A Delsarte–Yudin test of the axes through an eigenspace embedding of the U3(3) graph as a ground state of 1/r⁴ on ℝP²⁰

N = 36 undirected axes in ℝ²¹ act as classical particles. Two at an angle θ have the distance r = sin θ. The energy E sums 1/r⁴ over all 630 pairs, and E₀ is its minimum. The candidate is the axes through the vertices of the U3(3) graph, which is distance-regular with intersection array {14, 9; 1, 6}, projected on the eigenspace 2 of its adjacency matrix and normalized.

Bounds are rounded outwards (lower ones down, upper ones up).

A vertex has 14, 21 others at graph distances 1, 2. The eigenvalue equation for the inner products t_i at distance i reads 14t₁ = 2, 1 + 4t₁ + 9t₂ = 2t₁, so they are 1/7, −1/7. Their squares sum to 12/7 over all vertices, which confirms the dimension 36/(12/7) = 21. For axes these inner products are squared.

With t = cos²θ, a pair has f(t) = 1/(1 − t)². The zonal polynomials of ℝP²⁰ are P₁ = (21t − 1)/20, P₂ = (575t² − 138t + 3)/440, P₃ = (1305t³ − 675t² + 75t − 1)/704, … Decimals are calculated from unrounded values, and then rounded.
t | partners n | f | P₁ | P₂ | P₃
1/49 | 35 | 2401/2304 | −1/35 | 127/132055 | 479/1294139
So E/N = ½ Σ n f = 84035/4608. The candidate's structure factors S_k = 1 + Σ n P_k are S₁ = 0, S₂ = 3900/3773, S₃ = 187272/184877, so it's a 1-design. Any configuration's S_k are sums of squares, and for h = Σ c_k P_k,
2E/N = 36c₀ − h(1) + Σ n (f − h) + Σ_(k≥1) c_k S_k.
A bound needs h ≤ f and c₁, c₂, … ≥ 0.

Equality needs h to touch f at the candidate's value of t, tangentially. That takes degree 1, which the design's strength covers. At t = 1/49, f = 2401/2304 and f′ = 117649/55296, so the tangent is h = 45619/41472 + (84035/41472) P₁. The slack f − h = (2401/55296)(t − 1/49)²(73 − 49t)/(1 − t)² is nonnegative on [0, 1).

Hence E₀/N ≥ (36c₀ − h(1))/2 = (36 × 45619/41472 − 2401/768)/2. Both slack sums vanish exactly on the candidate, so it is a ground state, and 18.23676 ≤ E₀/N ≤ 18.23677. Newton's products have no negative coefficient on P₁, P₂, …, so the proof works for every f with nonnegative derivatives: the candidate is universally optimal in Cohn and Kumar's sense.